Local-energy lower bounds in the Pᵉ sector of charges −3, −1, +5 with masses 2, 1, 12

Particles 1, 2 and 3 have charges −3, −1, +5 and masses 2, 1, 12, and move in continuous space. With ħ = 1,
H = p₁²/4 + p₂²/2 + p₃²/24 − 15/r₁ − 5/r₂ + 3/r₁₂,
where r₁ and r₂ are measured from particle 3 and p₃ = −p₁ − p₂.
The Pᵉ sector has L = 1 and even parity. It has no s orbitals, so its continuum starts at E∞ = −48.21428571…, the 2p energy of the pair (1, 3), whose reduced mass is 12/7. Bound the bottom E₁ of its spectrum from below without knowing any higher level, with gaps relative to the binding energy B = E∞ − E₁.

Bounds and the final range are rounded outwards (lower ends down, upper ends up). Gaps come from the printed numbers.

Barta's inequality. Every function of the sector with L_z = 1 is A times a function of r₁, r₂, r₁₂, with wⱼ = xⱼ + iyⱼ and A = w₁z₂ − z₁w₂. Take φ = N exp(−S) with N = A, which needn't be normalizable. Writing ψ = φf gives ⟨H⟩ = ∫ |φ|² Σᵢ|∇ᵢf|²/(2mᵢ) + ⟨Hφ/φ⟩, so E₁ is at least the infimum of the local energy Hφ/φ = V + Σᵢ(ΔᵢS − |∇ᵢS|² + 2∇ᵢS·∇ᵢN/N)/(2mᵢ), as the kinetic energy annihilates N. The poles of the potential V cancel if S's slope in each distance is exactly that pair's reduced mass times its attraction, divided by 1 plus the order of N's zero where that pair meets, here (12/7) × 15/2, (12/13) × 5/2 and −(2/3) × 3/2. That gives S₀ = (90/7)r₁ + (30/13)r₂ − r₁₂ and, with θᵢ the angle at particle i,
Hφ/φ = −18873/364 + (45/7) cos θ₁ + (30/13) cos θ₂ − (225/91) cos θ₃.
This is least on a straight line, since a stationary triangle would need all three cosines' coefficients to share a strict sign. With particle 1, 2 or 3 in the middle it is −3039/52, −18273/364 or −14793/364, so E₁ ≥ −3039/52. Dropping the repulsion and p₃² gives −59.375, which is worse. From above, 111 Hylleraas terms give E₁ ≤ −48.687031, which sets the scale B ≈ 0.4727.

Cubic corrections. Take S = S₀ + P/(ℓ² + r₁² + r₂²) with ℓ = 0.1, where the cubic P leaves those slopes unchanged wherever two particles meet. Hφ/φ is concave in P, so the best P solves a convex problem. Its terms were dropped one at a time, always the one least missed on a sample of triangles. The table admits them in the reverse order, and gives the best bound so far:
term added | E₁ ≥ | gap/B
r₂(r₁² − r₁₂²) | −3039/52 | 21
r₂² | −56.56 | 17
r₁³ | −54.69 | 13
r₁² | −50.39 | 3.6
r₂³ | −50.24 | 3.3
r₁₂³ | −49.85 | 2.5
[r₁r₂(r₁ + r₂ − r₁₂) + r₁₂(r₁² + r₂²)/2] | −49.157 | 0.99
r₁(r₂² − r₁₂²) | −49.044 | 0.76
r₁₂² | −48.981 | 0.62
r₁₂(r₁² − r₂²) | −48.961 | 0.58
With all the terms, ℓ = 0.4 gives −48.939, ℓ = 0.8 gives −49.299, ℓ = 2 gives −50.5 and ℓ = 4 gives −52.41.

Certificates. Clearing denominators turns Hφ/φ − E into a polynomial of degree 11, and its Bernstein coefficients are checked to be nonnegative on boxes of size and shape that cover all triangles, however large. With P's coefficients rounded, which can cost a little,
P = 0.046r₂² − 0.55r₁³ − 0.64r₂(r₁² − r₁₂²) proves E₁ ≥ −54.7;
P = 5.287r₁² + 4.709r₂² − 1.852r₁³ − 0.6391r₂(r₁² − r₁₂²) proves E₁ ≥ −50.39;
P = 3.45r₁² + 3.14r₂² − 1.5r₁³ − 0.9141r₂³ − 0.3487r₁₂³ − 1.005r₂(r₁² − r₁₂²) + 0.405[r₁r₂(r₁ + r₂ − r₁₂) + r₁₂(r₁² + r₂²)/2] proves E₁ ≥ −49.157. On a few triangles, the local energy of S₀ compares as follows with that for the last P, whose three parts use the unrounded slopes:
r₁, r₂, r₁₂ | Hφ/φ for S₀ | S's three slopes | V | terms linear in S | quadratic term | Hφ/φ
0.03, 0.06, 0.06 | −48.84 | 22.7, 19.8, −0.748 | −533.33 | 1623.69 | −356.74 | 733.62
0.03, 0.15, 0.12 | −58.44 | 15.0, 9.80, −0.280 | −508.33 | 681.02 | −128.94 | 43.75
0.06, 0.03, 0.03 | −50.20 | 31.7, 10.9, −0.928 | −316.67 | 1404.07 | −381.92 | 705.48
0.06, 0.09, 0.12 | −44.79 | 21.4, 13.8, −0.685 | −280.55556 | 706.34115 | −217.52893 | 208.25666
0.09, 0.12, 0.15 | −46.15 | 18.3, 8.79, −0.605 | −188.33 | 353.58 | −132.24 | 33.01
0.12, 0.15, 0.03 | −58.44 | 16.4, 5.60, −0.823 | −58.33 | 138.43 | −105.28 | −25.18
0.15, 0.06, 0.12 | −48.23 | 19.4, 4.89, −0.971 | −158.33 | 284.91 | −120.81 | 5.77
0.18, 0.24, 0.3 | −46.15 | 13.3, 3.33, −0.487 | −94.17 | 102.36 | −54.26 | −46.07

What holds the cubic bound down at ℓ = 0.1. The dual optimum (uncertified) is a distribution over the triangles where Hφ/φ is least. Each row merges nearby triangles and shows the heaviest:
weight | r₁, r₂, r₁₂
68% | ≈ 0, 19.2, 19.2 (flat)
27% | 0.169, 0.513, 0.565
3% | 0.213, 0.452, 0.239 (flat)
2% | infinitely large, as 1.00 : 1.00 : ≈ 0 (flat)
< 1% | all others

Higher degrees. Take S = S₀ + P/(ℓ² + r₁² + r₂²)ⁿ, with P of degree 2n + 1 and ℓ from a coarse scan:
n | coefficients | ℓ | E₁ ≥ | gap/B | seconds
1 | 10 | 0.4 | −48.939 | 0.53 | 2
2 | 40 | 0.3 | −48.69262 | 0.012 | 20
3 | 98 | 0.4 | −48.687802 | 0.0016 | 100
So −48.687802 ≤ E₁ ≤ −48.687031. The binding energy lies between 0.472745 and 0.473517.